Second-order bounds on the Be–H spin correlation in BeH₃⁻

BeH₃⁻ is trigonal planar, in the yz plane with one bond along z. It has Be–H = 1.42 Å. Ĥ is the Coulomb Hamiltonian of 6 electrons (2 more are frozen) in 7 orbitals: 2a₁′² 1e′⁴ of Hartree–Fock (RHF) in aug-cc-pVDZ, and the 4 virtual combinations closest to the ANO-RCC-MB space. Its rounded integrals define a finite-basis problem, not the continuum one. Energies are in Eh, with totals counted from E(RHF) = −16.343 Eh. The Fock levels are 2a₁′ −0.270 (59% on H), 1e′ −0.162 (59% on H), 1a₂″ 0.357 (100% on Be), 3a₁′ 0.725 (59% on Be) and 2e′ 0.760 (59% on Be). Percentages are uncertified weights of orbitals on sets of like atoms and, below, of vectors in excitations i → a of the RHF determinant (only the largest are listed).

ψ is the lowest of 152 ¹A₁ states (in C₂v), and A is the Be–H spin correlation, the scalar product of the valence spins on the two atoms, averaged over the 3 such bonds. Operators are projected on these states. Atomic orbitals are the valence ANO-RCC-MB functions, projected on the active orbitals and Löwdin-orthogonalized. Enclose ⟨A⟩ in ψ with a width quadratic in the error of the trial states φ: configuration interaction truncated by excitation rank. A sharp floor under the second level may be used. Bounds are rounded outwards. Widths are taken from the printed bounds; other table entries, intermediate steps and diagnostics use unrounded values.

As exceptions, shares of the width and ratios quoted in the text come from the printed numbers. The bound s on the sine of φ's angle to ψ is rounded up.

On the ¹A₁ states, verified factorizations give A₋ = −1.25 ≤ A ≤ A₊ = 0. The second ¹A₁ level (65% 1e′² → 1a₂″²), rounded down, is β = 0.434. A verified Cholesky factorization of Ĥ − β plus a rank-one term proves that only ψ lies below it (this step needs the whole matrix, and is not timed below). Let E and a be the means in φ, r = (Ĥ − E)φ, σ = ‖r‖ and f = (A − a)φ. By Temple and Eckart, the sine of φ's angle to ψ is at most s = σ/√(σ² + (β − E)²).

For x ⊥ φ, subtracting [Ĥ, |x⟩⟨φ| − |φ⟩⟨x|] from A leaves ⟨A⟩ unchanged since ψ is an eigenstate (the hypervirial theorem). In φ, the mean becomes a′ = a − 2⟨r, x⟩ and the spread ρ = ‖f − Kx‖, where K is Ĥ − E projected off φ. Splitting ψ along and across φ then puts ⟨A⟩ between a′ ∓ 2sρ + s²(A∓ − a′ ∓ 2σ‖x‖), and solving Kx ≈ f removes the term linear in s.

CISDT has E = −0.0341 and σ = 0.03719, so s = 0.03719/√(0.03719² + 0.4681²) ≈ 0.0792. It has a = −0.43591, ‖f‖ = 0.3567 and ⟨r, f⟩ = 0.00155. On f, K has mean 1.0323 and root mean square 1.0471, so the best multiple is x = (1.0323/1.0471²) f = 0.942 f, with ρ = 0.3567×√(1 − (1.0323/1.0471)²) ≈ 0.0598. With x minimizing ρ among m vectors f, Kf, …:
m | ms | ρ | ‖x‖ | a′ | 2sρ | lower | upper
0 | – | 0.357 | 0 | −0.43591 | 0.0565 | −0.50 | −0.37
1 | 0.2 | 0.0598 | 0.336 | −0.43883 | 0.00947 | −0.454 | −0.426
2 | 0.5 | 0.0277 | 0.354 | −0.43856 | 0.00439 | −0.449 | −0.431
4 | 0.9 | 0.00545 | 0.363 | −0.43854 | 0.000863 | −0.4447 | −0.4347
8 | 1 | 0.000197 | 0.364 | −0.43855 | 3.13×10⁻⁵ | −0.4439 | −0.4356

At m = 8 the bounds are −0.43855 − 3.13×10⁻⁵ − 0.00627×(0.811 + 0.027) and −0.43855 + 3.13×10⁻⁵ + 0.00627×(0.439 + 0.027). The two terms in ρ are then 0.75% of the width, against 87% at m = 0. The last x is 42% 1e′² → 2e′², 31% 2a₁′ 1e′ → 3a₁′ 2e′ and 12% 2a₁′² → 3a₁′², and its largest contributions to a′ − a are −0.0011 (2a₁′² 1e′² → 3a₁′² 2e′²), −0.00097 (2a₁′ 1e′³ → 3a₁′ 2e′³) and −0.00030 (1e′⁴ → 2e′⁴).

Diagonalization gives −0.438571, from which these errors are counted. Each row uses the first m within 15% of its best width, and the last column divides its width by 0.0763, the distance from RHF's −0.3623 to the uncertified true −0.4386 (A₋ or A₊ marks a bound no better than that):
φ | dimension | σ | s | error of a | of the last a′ | width at m = 0 | m used | lower | upper | relative width
RHF | 1 | 0.204 | 0.426 | 0.076 | −0.0023 | 0.78 | 4 | −0.62 | −0.32 | 3.9
CISD | 35 | 0.0420 | 0.0894 | 0.0027 | −2.2×10⁻⁵ | 0.15 | 8 | −0.446 | −0.434 | 0.16
CISDT | 80 | 0.0372 | 0.0792 | 0.0027 | 1.8×10⁻⁵ | 0.13 | 8 | −0.4439 | −0.4356 | 0.11
CISDTQ | 130 | 0.00409 | 0.00872 | 2.4×10⁻⁵ | −3.4×10⁻⁷ | 0.013 | 8 | −0.43864 | −0.43853 | 0.0014
CISDTQ5 | 147 | 0.00307 | 0.00657 | 1.8×10⁻⁵ | −5.1×10⁻⁸ | 0.0097 | 8 | −0.438609 | −0.438549 | 0.00079

From CISD to CISDTQ5, s falls 14-fold, the plain width 15-fold and the corrected one 200-fold. The RHF value, −0.3623491, is first excluded by CISD, and CISDTQ5 proves that correlation in this space lowers ⟨A⟩ by 0.076199 to 0.076260. ⟨A⟩ is negative, as RHF is the first to prove.

Changing Be–H from 1.42 Å, with new orbitals, CISDTQ5 gives:
Be–H | RHF | range | s | m | ρ | a′ | lower | upper
1.20 Å | −0.364 | [−1.25, 0] | 0.0051 | 8 | 0.00016 | −0.430664 | −0.430687 | −0.430651
1.70 Å | −0.354 | [−1.25, 0] | 0.011 | 8 | 0.00023 | −0.44463 | −0.44474 | −0.44457
1.90 Å | −0.346 | [−1.25, 0] | 0.017 | 8 | 0.00035 | −0.44645 | −0.44669 | −0.44631
2.30 Å | −0.325 | [−1.25, 0] | 0.041 | 8 | 0.00082 | −0.4397 | −0.4411 | −0.4388

So ⟨A⟩ is lower at 1.90 Å than at any other value shown.